Lehmann's bounds on three ¹Σ⁺ levels of BeLiHe⁷⁺ (line with spacings R and 3R/2, R = 0.8 bohr)

Two electrons move in the continuum around fixed nuclei: Li, Be and He lie on a line in that order, with spacings R and 3R/2, where R = 0.8. In atomic units Ĥ = h₁ + h₂ + 1/r₁₂, with h = −∇²/2 − 3/r_Li − 4/r_Be − 2/r_He. Energies omit the nuclear repulsion, 12/0.8 + 8/1.2 + 6/2 ≈ 24.667. The point group is C∞v, of whose rotations about the z axis only multiples of 45° are used to sort the states. In the sector ¹Σ⁺ (totally symmetric), the levels are E₀ ≤ E₁ ≤ …, with each multiplet counted once. Enclose the lowest few together.

Energy bounds are rounded outwards (lower ones and ρ down, upper ones up), and certified gaps are rounded up. Heights above E₀ and their percentages come from the printed bounds.

The states of h below −2.93 are counted by the eigenvalues above 1 of its Birman–Schwinger kernel. Expanding that in 1518 Sturmians, with a bound on the rest, shows that eigenvalue number 16 is at most 0.958, so there are only 15: 7×σ + 3×π + δ. Gaussian orbitals |i⟩ approximate those, and 2×π + 4×σ more allow for correlation. Bounds on their residuals prove h ≥ Σ eᵢ|i⟩⟨i| − 2.93(1 − P), where P projects on all 23. These are the main ones used below, with their radius about the centre of charge, their mean inverse distance from each kind of centre (which shows where they sit) and their e:

orbital | √⟨r²⟩ | ⟨1/r_Li⟩ | ⟨1/r_Be⟩ | ⟨1/r_He⟩ | e
1σ | 0.466 | 1.53 | 3.79 | 0.78 | −13.627
2σ | 0.875 | 2.98 | 1.69 | 0.62 | −9.436
3σ | 1.20 | 0.69 | 1.16 | 2.05 | −6.759
4σ | 1.4 | 0.91 | 0.99 | 0.83 | −4.814
5σ | 1.7 | 1.02 | 0.93 | 0.57 | −4.010
6σ | 1.8 | 0.79 | 0.87 | 0.89 | −3.493

Without repulsion a configuration has its bare energy, the sum of its e. A state with an electron outside P is only known to lie above −13.627 − 2.93 = −16.557, a ceiling on every bound from these orbitals. Bazley's projection restores part of the repulsion: by Cauchy–Schwarz, 1/r₁₂ is at least the operator that is (Q r₁₂ Q)⁻¹ on a set Q of configurations and 0 elsewhere, so that replacement lowers every level.

Alone in Q, a configuration is lifted by 1/⟨r₁₂⟩, which is less than its true ⟨1/r₁₂⟩, while the others stay at their bare energies. The lowest few are:

sector | configuration | bare | ⟨r₁₂⟩ | bare + 1/⟨r₁₂⟩ | ⟨1/r₁₂⟩
¹Σ⁺ | (1σ)² | −13.627 − 13.627 = −27.254 | 0.5760 | −25.52 | 2.37
¹Σ⁺ | 1σ 2σ | −13.627 − 9.436 = −23.063 | 0.7562 | −21.74 | 1.82
¹Σ⁺ | 1σ 3σ | −13.627 − 6.759 = −20.386 | 1.258 | −19.59 | 1.06
¹Σ⁺ | (2σ)² | −9.436 − 9.436 = −18.872 | 0.8033 | −17.63 | 1.82
¹Σ⁺ | 1σ 4σ | −13.627 − 4.814 = −18.441 | 1.337 | −17.69 | 0.960
¹Σ⁺ | 1σ 5σ | −13.627 − 4.010 = −17.637 | 1.534 | −16.99 | 0.943
¹Σ⁺ | 1σ 6σ | −13.627 − 3.493 = −17.120 | 1.762 | −16.55 | 0.823

That projection supplies a ρ ≤ Eₙ. Take the lowest n Ritz functions ψ of K correlated Gaussians, with upper bounds λ and residuals r = (Ĥ − λ)ψ. If their matrix of (Ĥ − x)(Ĥ − ρ) has k negative eigenvalues, then at least k levels lie between x and ρ, so Eₙ₋ₖ > x. That is Lehmann's bound. Even with half its kinetic energy, h is certified to stay above −24. So with T the electrons' kinetic energy and any s > 0, Ĥ + c ≥ (T + s)/2 for c = 48 + s/2. Dividing the product by Ĥ + c gives a weighted bound, in which (ρ + c)μ takes the place of ‖r‖² when x is near λ, for a certified μ ≥ 2⟨r|(T + s)⁻¹|r⟩. For comparison, "one by one" estimates the gap from applying that to single functions from the top down, each taking as its ρ the better of the result for the level above and Bazley's bound on it.

¹Σ⁺ has 11·12/2 (σ⊗σ) + 5·6/2 (π⊗π) + 1·2/2 (δ⊗δ) = 82 configurations. With Q made from the lowest orbitals:

orbitals | size of Q | E₀ ≥ | E₁ ≥ | E₂ ≥ | E₃ ≥
1 | 1 | −25.518 | −23.063 | −20.386 | −18.872
2 | 3 | −25.459 | −21.665 | −20.386 | −18.441
3 | 6 | −25.421 | −21.659 | −19.539 | −18.441
5 | 7 | −25.410 | −21.659 | −19.538 | −18.441
8 | 13 | −25.389 | −21.645 | −19.532 | −17.669
15 | 35 | −25.362 | −21.596 | −19.492 | −17.660
19 | 56 | −25.322 | −21.539 | −19.479 | −17.615
23 | 82 | −25.212 | −21.449 | −19.425 | −17.595

Take n = 3, ρ = −17.595, s = 10 and c = 53. In brackets is each Ritz value's gap to its weighted lower bound, with both rounded outwards:

K | λ₀ | λ₁ | λ₂ | seconds
12 | −24.884 (2.163) | −21.047 (5.132) | −19.129 (5.467) | 0.6
24 | −25.005 (0.404) | −21.254 (1.340) | −19.289 (2.482) | 1.3
48 | −25.037 (0.075) | −21.314 (0.212) | −19.353 (0.668) | 3.2
96 | −25.043 (0.012) | −21.322 (0.035) | −19.368 (0.096) | 8.7
192 | −25.0443 (0.0012) | −21.3240 (0.0033) | −19.3702 (0.0100) | 27
384 | −25.04439 (0.00016) | −21.32414 (0.00041) | −19.3703 (0.0013) | 110

At K = 384, the certified gaps compare with the estimates from the matrix's diagonal alone:

level | ‖r‖²/(ρ − λ) | unweighted gap | μ(ρ + c)/(ρ − λ) | weighted gap | one by one
E₀ | 2.21/7.44939 ≈ 0.30 | 0.31 | 3.06×10⁻⁵·35.405/7.44939 ≈ 0.00015 | 0.00016 | 0.00026
E₁ | 2.04/3.72914 ≈ 0.55 | 0.56 | 4.24×10⁻⁵·35.405/3.72914 ≈ 0.00040 | 0.00041 | 0.00073
E₂ | 1.68/1.7753 ≈ 0.95 | 0.94 | 5.82×10⁻⁵·35.405/1.7753 ≈ 0.0012 | 0.0013 | 0.0012

level | leading configurations (uncertified) | best enclosure | height above E₀
E₀ | (1σ)² 97% | [−25.04455, −25.04439] | —
E₁ | 1σ 2σ 96% | [−21.32455, −21.32414] | [3.71984, 3.72041] (±0.0077%)
E₂ | 1σ 3σ 96% | [−19.3716, −19.3703] | [5.67279, 5.67425] (±0.013%)